Density-matrix bounds for 1H-tetrazole (CH₂N₄) as the C–H1 bond stretches, (8e, 7o)

The model geometry is planar Cs, with these bond lengths in Å: C–N1 1.30; C–N4 1.35; N1–N2 1.33; N2–N3 1.26; N3–N4 1.34; C–H1 1.07; N4–H2 1.01. Angles: N1–C–N4 108°, N3–N4–C 107°, H1–C–N4 125°, H2–N4–C 131°. From there C–H1 is set to r = 0.9, 1.07, 1.3, 1.6, 1.8, 2.1 and 2.7 Å, the pieces moving rigidly. At each point H is the Coulomb Hamiltonian of 8 electrons in the 7 natural orbitals of a ¹A′ CASSCF/6-31G solution, with 14 inner orbitals (14 a′) kept full. This finite model is defined by its integrals in double precision, and its lower bounds say nothing about the continuum.

Orbitals at 1.07 Å (Cs labels; main atomic weights):
1 (a″): π(N3–N4, C–N4); N4 2p 75%, N3 2p 13%
2 (a′): σ(C–H1); H1 1s 41%, C 2p 38%
3 (a″): π(C–N1, N1–N2); N1 2p 53%, N2 2p 28%
4 (a″): π(N2–N3); N3 2p 43%, N2 2p 27%
5 (a″): π*(N2–N3, N3–N4); N3 2p 43%, N2 2p 35%
6 (a″): π*(C–N1, N1–N2); C 2p 43%, N1 2p 41%
7 (a′): σ*(C–H1); H1 1s 56%, C 2s 21%

E(r) is H's lowest singlet eigenvalue, in millihartree (mEh) from −256.587 hartree. The correlation energy will mean its depth below the restricted Hartree–Fock solution of H that is reached from Φ, the closed-shell determinant of these orbitals with most weight in that state. How do the lower bounds hold up along this path, and do MP2 or coupled cluster fall below them?

Energy bounds are rounded outwards (lower ones down, upper ones up), and MP2, CCSD and CCSD(T) energies towards E. The bounds' gaps, and the percentages that follow, come from the printed numbers.

⟨H⟩ is linear in the one- and two-electron density matrices (the moments), so its minimum under conditions that every state obeys is a lower bound, here certified in interval arithmetic. The minimizing moments are called the optimum. With annihilators a, occupations n = a†a and their total N, ⟨B†B⟩ ≥ 0 for any linear combination B of monomials aa (D), a†a† (Q) or a†a (G). For aaa (T1) or a†aa (T2), the three-electron terms cancel in ⟨B†B + BB†⟩ ≥ 0. The moments are spin-invariant, and obey the sum rules ⟨X(N − 8)⟩ = ⟨XS_z⟩ = 0 for X = 1 or a†a.

Full CI gives the trial state Ψ (¹A′), which is numerically exact, so the gaps below are the lower bounds' own slack.
r | natural occupations | weight of Φ | correlation energy | E ≤
0.9 Å | 1.99 1.99 1.94 1.91 0.09 0.07 0.01 | 0.91 | 82.8 | −55.318
1.07 Å | 1.99 1.98 1.94 1.91 0.09 0.07 0.02 | 0.91 | 87.5 | −87.807
1.3 Å | 1.99 1.96 1.94 1.91 0.09 0.07 0.04 | 0.90 | 95.4 | −66.222
1.6 Å | 1.99 1.94 1.92 1.91 0.09 0.08 0.07 | 0.88 | 109 | −12.473
1.8 Å | 1.99 1.94 1.90 1.86 0.14 0.09 0.08 | 0.85 | 121 | 20.635
2.1 Å | 1.99 1.94 1.90 1.73 0.27 0.10 0.08 | 0.79 | 146 | 58.142
2.7 Å | 1.99 1.94 1.90 1.39 0.61 0.10 0.08 | 0.63 | 208 | 92.063

Lower bounds, with each gap as a share of the correlation energy:
r | DQ | DQG | DQG+T1 | DQG+T1+T2
0.9 Å | −154.7 (120%) | −63.68 (10%) | −56.647 (1.6%) | −55.413 (0.11%)
1.07 Å | −207.6 (137%) | −96.78 (10%) | −89.349 (1.8%) | −87.943 (0.16%)
1.3 Å | −236.2 (178%) | −76.03 (10%) | −68.213 (2.1%) | −66.431 (0.22%)
1.6 Å | −263 (230%) | −23.57 (10%) | −15.18 (2.5%) | −12.804 (0.30%)
1.8 Å | −271 (241%) | 8.30 (10%) | 17.47 (2.6%) | 20.233 (0.33%)
2.1 Å | −265 (221%) | 43.90 (9.8%) | 54.43 (2.5%) | 57.695 (0.31%)
2.7 Å | −234 (157%) | 76.91 (7.3%) | 88.11 (1.9%) | 91.658 (0.19%)
mean seconds | 0.2 | 0.3 | 0.6 | 3.0

Next is the DQG optimum, uncertified. An eigenvalue is the least value of a condition's mean square over B with coefficients of norm 1 (– if above −10⁻⁵).
r | DQG gap | largest difference from Ψ's occupations | T1 eigenvalue | T2 eigenvalue | gap closed by T1
0.9 Å | 8.362 | 0.011 | −0.0093 | −0.014 | 84%
1.07 Å | 8.973 | 0.012 | −0.0099 | −0.015 | 83%
1.3 Å | 9.808 | 0.012 | −0.011 | −0.020 | 80%
1.6 Å | 11.097 | 0.012 | −0.012 | −0.021 | 76%
1.8 Å | 12.335 | 0.022 | −0.013 | −0.023 | 74%
2.1 Å | 14.242 | 0.029 | −0.020 | −0.026 | 74%
2.7 Å | 15.153 | 0.025 | −0.024 | −0.032 | 74%

At 1.07 Å, Ψ has the leading weights |2222000⟩ 0.911, |2220200⟩ 0.028, |2202020⟩ 0.015 (digits are occupations of that point's natural orbitals, in order). The DQG optimum violates T1, for example on orbitals 2 [σ(C–H1)], 6 [π*(C–N1, N1–N2)] and 7 [σ*(C–H1)]. For B = a₇↑a₆↑a₂↓ (braces are anticommutators), {B†, B} = n₂↓n₆↑n₇↑ + (1−n₂↓)(1−n₆↑)(1−n₇↑) = 1 − n₂↓ − n₆↑ − n₇↑ + n₂↓n₆↑ + n₂↓n₇↑ + n₆↑n₇↑ has the rounded mean 0.000 in Ψ, but −0.002 in that optimum. Alone, this inequality gives E ≥ −96.56, closing 2.5% of the gap.

That optimum also violates T2, for example on orbitals 2 [σ(C–H1)], 3 [π(C–N1, N1–N2)] and 7 [σ*(C–H1)]. For B = a†₃↑a₇↑a₂↑, {B†, B} = n₂↑(1−n₃↑)n₇↑ + (1−n₂↑)n₃↑(1−n₇↑) = n₃↑ − n₂↑n₃↑ + n₂↑n₇↑ − n₃↑n₇↑ has the mean 0.001 in Ψ, but −0.002 in that optimum. Alone, this inequality gives E ≥ −96.62, closing 1.8% of the gap.

At 2.7 Å, where the DQG gap is largest in mEh, Ψ has the leading weights |2222000⟩ 0.632, |2220200⟩ 0.273, |2202020⟩ 0.016. The DQG optimum violates T1, for example on orbitals 2 [π(C–N1, N1–N2)], 3 [π(C–N1, N2–N3)] and 7 [π*(C–N1, N1–N2)]. Take B₁ = a₇↑a₃↓a₃↑ and B₂ = a₇↑a₂↓a₂↑.
rounded mean of | Ψ | DQG
{B₁†, B₁} = n₃↑n₃↓n₇↑ + (1−n₃↑)(1−n₃↓)(1−n₇↑) = 1 − n₃↑ − n₃↓ − n₇↑ + n₃↑n₃↓ + n₃↑n₇↑ + n₃↓n₇↑ | 0.038 | 0.032
{B₂†, B₂} = n₂↑n₂↓n₇↑ + (1−n₂↑)(1−n₂↓)(1−n₇↑) | 0.013 | 0.007
{B₁†, B₂} = [n₇↑ + (1−n₇↑)]a†₃↑a†₃↓a₂↓a₂↑ = a†₃↑a†₃↓a₂↓a₂↑ | 0.016 | 0.022
In the last column the cross term's size exceeds the Cauchy–Schwarz limit √(0.032×0.007) = 0.015. For B = B₁ − 2B₂, ⟨B†B + BB†⟩ = 0.032 + 4×0.007 − 4×0.022 = −0.028, against 0.026 in Ψ. Alone, this 2×2 block gives E ≥ 77.09, closing 1.2% of the gap.

That optimum also violates T2, for example on orbitals 3 [π(C–N1, N2–N3)], 4 [σ(C–H1)] and 5 [σ*(C–H1)]. For B = a†₃↓a₅↑a₄↑, {B†, B} = (1−n₃↓)n₄↑n₅↑ + n₃↓(1−n₄↑)(1−n₅↑) = n₃↓ − n₃↓n₄↑ − n₃↓n₅↑ + n₄↑n₅↑ has the mean 0.001 in Ψ, but −0.004 in that optimum. Alone, this inequality gives E ≥ 76.97, closing 0.4% of the gap.

MP2, CCSD (iterated from the CISD amplitudes) and CCSD(T) are floating-point values for the same H, on the restricted Hartree–Fock solution that Φ relaxes to. A value below a lower bound is marked with the first rung that shows it. A ? means that the printed bounds do not decide. Unmarked values lie above E.
r | HOMO–LUMO gap (hartree) | MP2 | CCSD | CCSD(T)
0.9 Å | 0.60 | −24.6 | −54.98 | −55.244
1.07 Å | 0.61 | −55.4 | −87.41 | −87.713
1.3 Å | 0.61 | −30.4 | −65.73 | −66.102
1.6 Å | 0.61 | 30.2 | −11.87 | −12.330
1.8 Å | 0.53 | 69.9 | 21.28 | 20.762
2.1 Å | 0.43 | 120.5 | 58.75 | 58.139 ?
2.7 Å | 0.31 | 183.0 | 92.175 | 91.17 < DQG+T1+T2
CCSD(T) is below this H's exact energy at 2.7 Å, by at least 91.658 − 91.17 = 0.488 mEh (0.23% of the correlation energy).

One point's lower bound and another's upper bound enclose E(2.7 Å) − E(1.07 Å), which the trial energies put at 179.87.
conditions | at least | at most | width over that
DQG | 76.91 − (−87.807) = 164.717 | 92.063 − (−96.78) = 188.843 | 13%
DQG+T1 | 88.11 − (−87.807) = 175.917 | 92.063 − (−89.349) = 181.412 | 3.1%
DQG+T1+T2 | 91.658 − (−87.807) = 179.465 | 92.063 − (−87.943) = 180.006 | 0.30%
DQG proves that 1.07 Å is the lowest of these points in this orbital space, whereas DQ cannot rule out 0.9 Å, 1.3 Å, 1.6 Å, 1.8 Å, 2.1 Å or 2.7 Å.